Ground state of a quantum graph with one independent loop and three Dirichlet ends

The wires are CE, HI, DO of length 1; CD, EF, FO of length 2; AB, AC, AD, EH, FG, HO of length 4. On each, the Hamiltonian is −d²/dx². At an end marked O, ψ = 0. At the vertices A to I, ψ is continuous and its outgoing slopes add up to zero. Bound the lowest level λ₁.

Bounds are rounded outwards (lower ones down, upper ones up), and the tabulated energies are rounded up. Gaps come from the printed bounds.

The total length is 33, and cutting AB, FG or HI would isolate a part from O, so rearrangement onto an interval with one free end gives λ₁ ≥ π²/4356 ≥ 0.00226.

The torsion function w solves −w″ = 1. Its vertex values, named after the vertices, obey Σ(own − neighbour's)/ℓ = Σℓ/2, summed over a vertex's wires, of lengths ℓ:

3A − B − C − D = 24
−A + B = 8
−A + 7C − 2D − 4E = 14
−A − 2C + 7D = 14
−4C + 7E − 2F − H = 14
−2E + 5F − G = 16
−F + G = 8
−E + 6H − 4I = 18
−2H + 2I = 1

So (A, B, C, D, E, F, G, H, I) = (3397, 4149, 2421, 1365, 2376, 1752, 2504, 2128, 2175)/94.

wire | ℓ | w, with x from the first end | maximum | ∫w | ∫w²
AB | 4 | 3397/94 + 4x − x²/2 | 44.14 at B | 165.9 | 6902.3
AC | 4 | 3397/94 − 28x/47 − x²/2 | 36.14 at A | 129.1 | 4205.4
AD | 4 | 3397/94 − 160x/47 − x²/2 | 36.14 at A | 106.7 | 3000.9
CD | 2 | 2421/94 − 217x/47 − x²/2 | 25.76 at C | 40.9 | 859.3
CE | 1 | 2421/94 + x/47 − x²/2 | 25.76 at x = 1/47 | 25.6 | 655.3
EF | 2 | 1188/47 − 109x/47 − x²/2 | 1188/47 at E | 44.6 | 1001.1
EH | 4 | 1188/47 + 63x/47 − x²/2 | 26.17 at x = 63/47 | 101.2 | 2562.2
FG | 4 | 876/47 + 4x − x²/2 | 1252/47 at G | 95.9 | 2321.3
HI | 1 | 1064/47 + x − x²/2 | 23.14 at I | 23.0 | 527.7
DO | 1 | 1365/94 − 659x/47 − x²/2 | 14.52 at D | 7.3 | 71.5
FO | 2 | 876/47 − 391x/47 − x²/2 | 876/47 at F | 19.3 | 244.3
HO | 4 | 1064/47 − 172x/47 − x²/2 | 1064/47 at H | 50.6 | 812.6

For a positive function, the least value of −w″/w is a lower bound (Barta), so λ₁ ≥ 1/max w ≥ 0.02265. As a trial state, w gives λ₁ ≤ ∫w/∫w² ≈ 810.1/23164, at most 0.03498.

A bound on λ₂ comes from the trace of the Green function. Between vertices it is the inverse R of the conductance matrix, and 94R has the lower triangle

A: 271
B: 271 647
C: 99 99 143
D: 67 67 55 79
E: 72 72 104 40 144
F: 36 36 52 20 72 130
G: 36 36 52 20 72 130 506
H: 36 36 52 20 72 36 36 224
I: 36 36 52 20 72 36 36 224 318

Setting ψ = 0 at all vertices lowers no level, and reduces Σ1/λₙ by T = Σℓ(Rᵤᵤ + Rᵤᵥ + Rᵥᵥ)/3 = (4756 + 2052 + 1668 + 554 + 391 + 692 + 1760 + 3064 + 766 + 79 + 260 + 896)/282 = 2823/47. It leaves the lowest levels π²/16 and π²/16. So 1/λ₁ ≤ T + 16/π², or λ₁ ≥ 0.01621, and 1/λ₂ ≤ T + 32/π² − 1/0.03498, or λ₂ ≥ 0.0288. That fails to clear 0.03498.

Grounding one more vertex (ψ = 0 there) gives a lowest level of at most λ₂. The new torsion function peaks at 21.84 for A, 24.18 for B, 342/13 for C, 31.82 for D, 63/2 for E, 38.98 for F, 42.24 for G, 81/2 for H and 41.52 for I. With A grounded it has B = 8, C = 3402/271, D = 1514/271, E = 4248/271, F = 3750/271, G = 5918/271, H = 4834/271, I = 9939/542 and peaks at G, so Barta gives λ₂ ≥ 0.0457.

The energy of w is 810.1/23164 ≈ 0.03497, and its variance is 33/23164 − 0.03497² ≈ 0.0002017. Temple's bound is 0.03497 − 0.0002017/(0.0457 − 0.03497), so λ₁ ≥ 0.01617, no better than Barta's 0.02265. Each further step solves −v″ = w and replaces w by v. The table gives its energy and variance, and Temple's bound both with λ₂ ≥ 0.0457 and with λ₂ ≥ 0.0711, which an exact count of levels proves.

step | upper | variance | lower, with 0.0457 | with 0.0711 | smaller gap/upper | time so far
1 | 0.034971 | 0.0002017 | 0.01617 | 0.02938 | 16% | <1 ms
2 | 0.033405 | 1.545×10⁻⁵ | 0.03214 | 0.03299 | 1.2% | 2 ms
3 | 0.033097 | 3.202×10⁻⁶ | 0.032842 | 0.033012 | 0.26% | 3 ms
4 | 0.0330318 | 6.8×10⁻⁷ | 0.032978 | 0.033013 | 0.057% | 5 ms